Is there a gap in a qutrit chain with the moves 01 ↔ 10 and 02 ↔ 11?

Each site of an infinite chain has the states |0⟩, |1⟩, |2⟩, and H = Σhᵢ, where hᵢ acts on 2 consecutive sites as 3P₁ + P₂ + (1/2)P₃, with orthogonal projectors on
P₁: |01⟩ − 2|10⟩
P₂: 2|02⟩ − |11⟩
P₃: |22⟩
Bound Δ, the infimum of the positive spectrum over all finite defects and domain walls between zero-energy states.

All bounds are rounded outwards (lower ones down, upper ones up). The percentage width comes from the printed bounds, as does the percentage after “at least”, which is rounded down.

The moves conserve the count N(1) + 2N(2). Up to period 3, the repeating patterns on which no term acts are 0 and 12.

Upper bounds. H maps a finite defect in such patterns only to other shapes and positions of it, and any positive level among these is at least Δ (z is the Bloch phase per step, tried at ±1). A search of hundreds of defects for low levels gave these examples:
- …000 1 000… only hops, in steps of 1. On it 5H = 15 − 6z − 6z⁻¹. At z = 1 this is 3/5.
- …2121 12 000… and …1212 022 000… form a closed class, which stays in place. On it 10H = [[2,−4], [−4,13]]. Here the lowest level is (15 − √185)/20 ≤ 0.06993.
- …1212 0 1212… belongs to a closed class of 9 shapes, which stays in place. Here the lowest level is at most 0.0510133.

On 3 sites, h₁+h₂ splits the strings on which it acts into connected classes:
001 010 100: [[3,−6,0], [−6,15,−6], [0,−6,12]]/5, eigenvalues 0, 9/5, 21/5
002 011 020 101 110: [[4,−2,0,0,0], [−2,4,0,−6,0], [0,0,4,0,−2], [0,−6,0,15,−6], [0,0,−2,−6,13]]/5, characteristic polynomial x(625x⁴ − 5000x³ + 12475x² − 11700x + 3636), eigenvalues 0, 0.692, 0.947, 2.07, 4.29
012 021 102 111: [[3,0,−6,0], [0,4,0,−2], [−6,0,16,−2], [0,−2,−2,2]]/5, characteristic polynomial x(25x³ − 125x² + 126x − 24), eigenvalues 0, 0.249, 1.04, 3.71
022 112: [[13,−4], [−4,2]]/10, characteristic polynomial 10x² − 15x + 1, eigenvalues (15 − √185)/20, (15 + √185)/20
122 (and 2 more with this spectrum): 1/2
201 210: [[3,−6], [−6,12]]/5, eigenvalues 0, 3
202 211: [[4,−2], [−2,1]]/5, eigenvalues 0, 1
222: 1

Lower bounds. Let εₘ be the least nonzero level of m consecutive terms with open ends. Terms more than 1 apart commute, so their products are ≥ 0, and ‖h‖ ≤ 3. Squaring the block and adding its translates, as Knabe did, then gives Δ ≥ (mεₘ − 3)/(m − 1), which no length below makes positive. More flexibly, a semidefinite program makes Σᵢⱼhᵢhⱼ/(m − |i − j|) − γΣhᵢ/m + Y⊗1 − 1⊗Y ≥ 0 on the block, where Y acts on the excited states of m − 1 terms, within each class of strings that they connect. Over all translates Y cancels and only distant products are missing, so H² ≥ γH and Δ ≥ γ.
m | largest matrix | εₘ ≥ | in the class of | unknowns in Y | γ | seconds
2 | 5 | 0.0699 | 022 | 3 | fails (≈ −0.60) | 0.02
3 | 12 | 0.0264 | 0022 | 28 | fails (≈ −0.26) | 0.05
4 | 30 | 0.0252 | 00022 | 211 | 0.0349 | 0.3
5 | 76 | 0.0248 | 000022 | 1467 | 0.0510132 | 2
6 | 196 | 0.0247 | 0000022 | – | not run | 0.3

What mattered at m = 5. Each version of that inequality is limited by a worst block state (uncertified), whose products at distance 0, 1, … add up to about the best γ, in units of its energy. With Y = 0 it has <1, 3, 16, 37, 44% of its energy on successive terms, whereas Y forces equal shares.
version | % of its energy in the leading parts of h | products by distance | γ
Y = 0 | P₂: 57, P₁: 38, P₃: 5 | 1.746, −2.145, 0.076, 0.006, 0.001 | none
no products beyond distance 1 | P₂: 58, P₁: 26, P₃: 16 | 1.441, −1.632 | none
full | P₂: 73, P₁: 17, P₃: 10 | 1.2922, −1.3928, 0.1296, 0.0221, ≈0 | 0.0510132

So 0.0510132 ≤ Δ ≤ 0.0510133, a width of under 0.001% of the upper bound. The level ε₆ ≤ 0.0248, with ≈0, <1, 1, 6, 36, 57% of its energy on successive terms, lies at least 51% below Δ: the ends put it inside the bulk gap.